Order of two Bloch levels at Γ in a simple cubic lattice with space group Pm3̄n

A particle in the infinite continuum has H = −∇² + V, with

V = −0.3 C₁ + 0.2 C₂ + 0.4 C₃
C₁ = cos(x + y) + cos(x − y) + cyclic
C₂ = cos 2x cos y − cos 2x cos z + cyclic
C₃ = cos 2x cos y cos z + cyclic

Lengths are in units of a/2π and energies of (2πħ/a)²/2m, for a cube of side a. Reciprocal vectors G = (h, j, l) have integer entries, and |G|² = h² + j² + l².

At Bloch vector k = (0, 0, 0), sector A is even under (x, y, z) → (−x, y, z), and odd under (−y + π, −x + π, z + π) and (x + π, z + π, y + π). Sector B is even under (−x, y, z), and odd under (x, y, −z) and (y + π, x + π, z + π). Bound their lowest levels, E_A and E_B, and Δ = E_B − E_A. “+ cyclic” adds the two images, under x → y → z → x, of all the terms before it in its sum.

Bounds are rounded outwards (lower ones down, upper ones up). Percentages, and bounds on Δ for this V, come from the printed numbers.

Term by term V ≥ −(0.3×6 + 0.2×6 + 0.4×3) = −4.2, and subdividing the cell proves V ≥ v = −1.06.

Sector A has symmetrized waves of kinetic energy 1, 3, 5, …, of which ten are needed.

function | kinetic energy t | mean square
f₁ = cos x + cos y + cos z | 1 | 3/2
f₂ = cos x cos y cos z | 3 | 1/8
f₃ = cos 2x cos y + cos 2x cos z + cyclic | 5 | 3/2
f₄ = cos 3x + cos 3y + cos 3z | 9 | 3/2
f₅ = cos 2x cos 2y cos z + cyclic | 9 | 3/8
f₆ = cos 3x cos y − cos 3x cos z + cyclic | 10 | 3/2
f₇ = cos 3x cos y cos z + cyclic | 11 | 3/8
f₈ = cos 3x cos 2y + cos 3x cos 2z + cyclic | 13 | 3/2
f₉ = cos 3x cos 2y cos z − cos 3x cos y cos 2z + cyclic | 14 | 3/4
f₁₀ = cos 3x cos 2y cos 2z + cyclic | 17 | 3/8

C₁f₁ = 2 f₁ + 6 f₂ + f₃
C₂f₁ = (1/2) f₆
C₃f₁ = (3/2) f₂ + (1/2) f₃ + f₅ + (1/2) f₇
Vf₁ = −0.6 f₁ − 1.2 f₂ − 0.1 f₃ + 0.4 f₅ + 0.1 f₆ + 0.2 f₇
C₁f₂ = (1/2) f₁ + (1/2) f₃ + (1/2) f₅
C₂f₂ = −(1/4) f₆ + (1/4) f₉
C₃f₂ = (1/8) f₁ + (1/8) f₃ + (1/8) f₄ + (1/8) f₅ + (1/8) f₈ + (1/8) f₁₀
Vf₂ = −0.1 f₁ − 0.1 f₃ + 0.05 f₄ − 0.1 f₅ − 0.05 f₆ + 0.05 f₈ + 0.05 f₉ + 0.05 f₁₀

So f₁ has energy θ = 1 − 0.6 = 0.4, and squared couplings (after normalization) w₂ = 1.2²/12 = 0.12, w₃ = 0.1² = 0.01, w₅ = 0.4²/4 = 0.04, w₆ = 0.1² = 0.01 and w₇ = 0.2²/4 = 0.01. Orthogonal to f₁ and f₂, H ≥ t + v ≥ 5 − 1.06 = 3.94. So E = 0.3429 is a lower bound if the Schur complement of H − E on f₁ and f₂ is nonnegative. Each other function lowers that by at most the product of its couplings over t + v − E, which leaves 3/2 × [[a, b], [b, c]], with
a = 0.0571 − 0.01/3.5971 − 0.04/7.5971 − 0.01/8.5971 − 0.01/9.5971 ≥ 0.04684
c = 0.221425 − 0.01/3.5971 − 0.005/7.5971 − 0.0025/8.5971 − 0.0025/11.5971 − 0.00125/12.5971 − 0.000625/15.5971 ≥ 0.21734
|b| = |−0.1 − 0.01/3.5971 + 0.01/7.5971 + 0.005/8.5971| ≤ 0.10089
As a > 0 and ac ≥ b², E_A ≥ 0.3429. From above, f₁ + u f₂ has energy (0.4 − 0.2 u + 0.25 u²)/(1 + (1/12) u²), and u = 0.45 gives E_A ≤ 0.3547.

Sector B starts at t = 1, 2, 3, …, of which 20 are needed.

function | t | mean square
g₁ = sin z | 1 | 1/2
g₂ = cos x sin z − cos y sin z | 2 | 1/2
g₃ = cos x cos y sin z | 3 | 1/8
g₄ = cos 2x sin z + cos 2y sin z | 5 | 1/2
g₅ = cos x sin 2z + cos y sin 2z | 5 | 1/2
g₆ = cos 2x cos y sin z − cos x cos 2y sin z | 6 | 1/4
g₇ = cos 2x sin 2z − cos 2y sin 2z | 8 | 1/2
g₈ = cos 2x cos 2y sin z | 9 | 1/8
g₉ = cos 2x cos y sin 2z + cos x cos 2y sin 2z | 9 | 1/4
g₁₀ = sin 3z | 9 | 1/2
g₁₁ = cos 3x sin z − cos 3y sin z | 10 | 1/2
g₁₂ = cos x sin 3z − cos y sin 3z | 10 | 1/2
g₁₃ = cos x cos y sin 3z | 11 | 1/8
g₁₄ = cos 3x sin 2z + cos 3y sin 2z | 13 | 1/2
g₁₅ = cos 2x sin 3z + cos 2y sin 3z | 13 | 1/2
g₁₆ = cos 3x cos 2y sin z − cos 2x cos 3y sin z | 14 | 1/4
g₁₇ = cos 3x cos y sin 2z − cos x cos 3y sin 2z | 14 | 1/4
g₁₈ = cos 2x cos y sin 3z − cos x cos 2y sin 3z | 14 | 1/4
g₁₉ = cos 3x cos 2y sin 2z + cos 2x cos 3y sin 2z | 17 | 1/4
g₂₀ = cos 2x cos 2y sin 3z | 17 | 1/8

C₁g₁ = 2 g₃ + g₅
C₂g₁ = −(1/2) g₂ + g₆ − (1/2) g₇ + (1/2) g₁₂
C₃g₁ = −(1/2) g₃ + (1/2) g₉ + (1/2) g₁₃
Vg₁ = −0.1 g₂ − 0.8 g₃ − 0.3 g₅ + 0.2 g₆ − 0.1 g₇ + 0.2 g₉ + 0.1 g₁₂ + 0.2 g₁₃
C₁g₃ = (1/2) g₁ + (1/2) g₄ + (1/2) g₅ + (1/2) g₈ + (1/2) g₉
C₂g₃ = (1/2) g₂ − (1/2) g₆ + (1/4) g₁₁ − (1/4) g₁₂ + (1/4) g₁₆ − (1/4) g₁₇ + (1/4) g₁₈
C₃g₃ = −(1/8) g₁ − (1/8) g₄ + (1/8) g₅ − (1/8) g₈ + (1/8) g₉ + (1/8) g₁₀ + (1/8) g₁₄ + (1/8) g₁₅ + (1/8) g₁₉ + (1/8) g₂₀
Vg₃ = −0.2 g₁ + 0.1 g₂ − 0.2 g₄ − 0.1 g₅ − 0.1 g₆ − 0.2 g₈ − 0.1 g₉ + 0.05 g₁₀ + 0.05 g₁₁ − 0.05 g₁₂ + 0.05 g₁₄ + 0.05 g₁₅ + 0.05 g₁₆ − 0.05 g₁₇ + 0.05 g₁₈ + 0.05 g₁₉ + 0.05 g₂₀

Here θ = 1, and w₂ = 0.1² = 0.01, w₃ = 0.8²/4 = 0.16, w₅ = 0.3² = 0.09, w₆ = 0.2²/2 = 0.02, w₇ = 0.1² = 0.01, w₉ = 0.2²/2 = 0.02, w₁₂ = 0.1² = 0.01 and w₁₃ = 0.2²/4 = 0.01. Keeping g₁ and g₃, with E = 0.835 below 2 − 1.06:
a = 0.165 − 0.01/0.105 − 0.09/3.105 − 0.02/4.105 − 0.01/6.105 − 0.02/7.105 − 0.01/8.105 − 0.01/9.105 ≥ 0.0291
c = 0.54125 − 0.01/0.105 − 0.05/3.105 − 0.005/4.105 − 0.0175/7.105 − 0.005/8.105 − 0.005/11.105 − 0.00375/12.105 − 0.001875/15.105 ≥ 0.4247
|b| = |−0.2 + 0.01/0.105 − 0.03/3.105 + 0.01/4.105 + 0.01/7.105 + 0.005/8.105| ≤ 0.11
As a > 0 and ac ≥ b², E_B ≥ 0.835. From above, g₁ + u g₃ has energy (1 − 0.4 u + 0.75 u²)/(1 + 0.25 u²), and u = 0.39 gives E_B ≤ 0.923.

So far 0.4803 ≤ Δ ≤ 0.5801, which already puts A lower. Now let P project on a sector's n functions of least kinetic energy, listed above or not. Ritz's upper bound ignores the rest. Schur's lower bound keeps the couplings to them, but lowers V to −1.06 among them. Aronszajn's lowers W = V + 1.06 ≥ 0 to WP(PWP)⁻¹PW, and also bounds the second level, which Temple's inequality needs.

sector | n | Ritz (upper) | Schur | Aronszajn | Temple | (upper − best lower)/splitting | time
A | 1 | 0.400 | 0.315 | 0.328 | 0.297 | 13% | 11 ms
A | 3 | 0.3499 | 0.3444 | 0.3445 | 0.3329 | 1.0% | 8 ms
A | 7 | 0.34500 | 0.34487 | 0.34488 | 0.34441 | 0.022% | 11 ms
A | 16 | 0.34488749 | 0.34488704 | 0.34488705 | 0.34488303 | 8.2×10⁻⁵% | 4 ms
B | 1 | 1.00 | 0.76 | 0.79 | no bound | 39% | 4 ms
B | 3 | 0.921 | 0.873 | 0.876 | 0.795 | 8.3% | 4 ms
B | 7 | 0.8864 | 0.8836 | 0.8836 | 0.8710 | 0.52% | 5 ms
B | 16 | 0.88403 | 0.88392 | 0.88392 | 0.88297 | 0.020% | 5 ms
B | 37 | 0.88392753 | 0.88392723 | 0.88392724 | 0.88392236 | 5.4×10⁻⁵% | 9 ms

Hence 0.53903975 ≤ Δ ≤ 0.53904048, and A is lower. Among all the levels at this k (uncertified), E_A is band 2 and E_B is shared by bands 3 to 5.

First-order perturbation theory gives Δ = 0.6. Second order gives 0.4 − 0.12/2 − 0.01/4 − 0.04/8 − 0.01/9 − 0.01/10 ≈ 0.3304 for A, which is provably too low, by about 2.7% of |Δ|. For B it gives 1 − 0.01/1 − 0.16/2 − 0.09/4 − 0.02/5 − 0.01/7 − 0.02/8 − 0.01/9 − 0.01/10 ≈ 0.8775, which is provably too low, by about 1.2% of |Δ|.

With λV in place of V, the two unrounded second-order sums predict Δ ≈ 0.6 λ − 0.05293 λ².

λ | predicted | certified Δ
−1 | −0.653 | [−0.648, −0.647]
0.25 | 0.147 | [0.146, 0.147]
0.5 | 0.287 | [0.285, 0.286]
1 | 0.547 | [0.539, 0.540]
2 | 0.988 | [0.938, 0.939]
4 | 1.55 | [1.39, 1.40]